Three proposed lower bounds for three attracting masses, 1, 2 and 3

In the 3D continuum (ħ = 1), three particles with masses 1, 2 and 3 have
H = p₁²/2 + p₂²/4 + p₃²/6 − 5/r₁₂ − 2/r₁₃ − 5/r₂₃.
E is the bottom of the spectrum at zero total momentum.
Test these claims.
(a) Give the pairs 1/2, 2/3 and 5/6 of their own relative kinetic energy, which divides their ground states by those numbers: E ≥ −(25/3)/(1/2) − (3/2)/(2/3) − 15/(5/6).
(b) Replace each −g/r by its tangent in r², −3g/(2d) + gr²/(2d³), with g/d³ = 10mᵢmⱼ. All six modes then have frequency √60, so E ≥ 3√60 − 1.5·(500^(1/3) + 120^(1/3) + 1500^(1/3)).
(c) The local energy of exp(−5r₁₂/3 − 3r₁₃/4 − 3r₂₃) is at least its value for a large triangle, where the 1/r terms vanish and no cosine exceeds 1: E ≥ (−25/3 − 3/2 − 15 − 5 − 10 − 3)/4.

Final and intermediate bounds are rounded outwards (lower ones down, upper ones up) unless marked otherwise, with their coefficients rounded in the safe direction. Gaps come from the printed bounds.

1. A trial state. Any state's mean energy bounds E from above. Put r₁₂ = x + y, r₁₃ = x + z, r₂₃ = y + z, with volume r₁₂r₁₃r₂₃ dx dy dz. For the weight exp(−αx − βy − γz), let Π = αβγ. In units of 1/Π³, the overlap (the integral of 1) is 2(α + β + γ)(αβ + αγ + βγ) − 4Π, and the integral of 1/r₁₂ is 2α²β² + (α + β + γ)Π. By parts, ψ = e^(−F) has ⟨p²⟩ = ⟨∇²F⟩/2. Take ψ = exp(−3r₁₂/2 − r₁₃ − 3r₂₃).
ψ² has (α, β, γ) = (5, 9, 8), Π = 360 and overlap 2·22·157 − 4·360 = 5468. 1/r₁₂ gives 2·45² + 7920 = 11970, 1/r₁₃ gives 2·40² + 7920 = 11120 and 1/r₂₃ gives 2·72² + 7920 = 18288.
Then p₁² gives (3/2)·11970 + 11120 = 29075, p₂² gives (3/2)·11970 + 3·18288 = 72819 and p₃² gives 11120 + 3·18288 = 65984. The kinetic energy is (1/2)·29075 + (1/4)·72819 + (1/6)·65984 = 524875/12 and the net attraction is 5·11970 + 2·11120 + 5·18288 = 173530.
Multiplying the exponents by λ gives ⟨H⟩ ≤ 7.9992λ² − 31.735λ. At λ ≈ 1.984, E ≤ −31.735²/(4·7.9992) ≤ −31.47.

2. A bound that holds. Each of these momenta is conjugate to its pair's separation, and is squared using p₁ + p₂ + p₃ = 0:
k₁₂ = 0.8p₁ − p₂/5, k₁₂² = 0.8p₁² + p₂²/5 − 0.16p₃²
k₁₃ = 3p₁/4 − p₃/4, k₁₃² = 3p₁²/4 − 3p₂²/16 + p₃²/4
k₂₃ = p₂/2 − p₃/2, k₂₃² = −p₁²/4 + p₂²/2 + p₃²/2
The kinetic energy is at least 25k₁₂²/48 + 5k₁₃²/21 + 8k₂₃²/21, term by term:
p₁²: 0.8·(25/48) + (3/4)(5/21) − (1/4)(8/21) = 1/2
p₂²: 0.2·(25/48) − (3/16)(5/21) + (1/2)(8/21) = 1/4
p₃²: −0.16·(25/48) + (1/4)(5/21) + (1/2)(8/21) = 1/6
As ak² − g/r ≥ −g²/(4a), E ≥ −(25/(25/48) + 4/(5/21) + 25/(8/21))/4 ≥ −32.61.

3. The claims.
(a) comes to −36.92 (rounded down), and is sound. At zero total momentum the pairs' kinetic energies add up to the total with the weights (mᵢ + mⱼ)/6, which are 1/2, 2/3 and 5/6.
(b) comes to −13.24 (rounded down), and is false: the trial state lies at least 18.23 below it. −1/r is concave in r², so its tangents lie above it, and the number is an upper bound.
(c) comes to −10.71 (rounded down), and is false: the trial state lies at least 20.76 below it. Those exponents are half the cusp values, so −5/(2r₁₂) − 1/r₁₃ − 5/(2r₂₃) is left over and the local energy has no lower bound.

Result: −32.61 ≤ E ≤ −31.47. Relative to the trial state's total binding, 31.47, the gaps are 3.6% (shared kinetic energy) and 17.3% (claim (a)).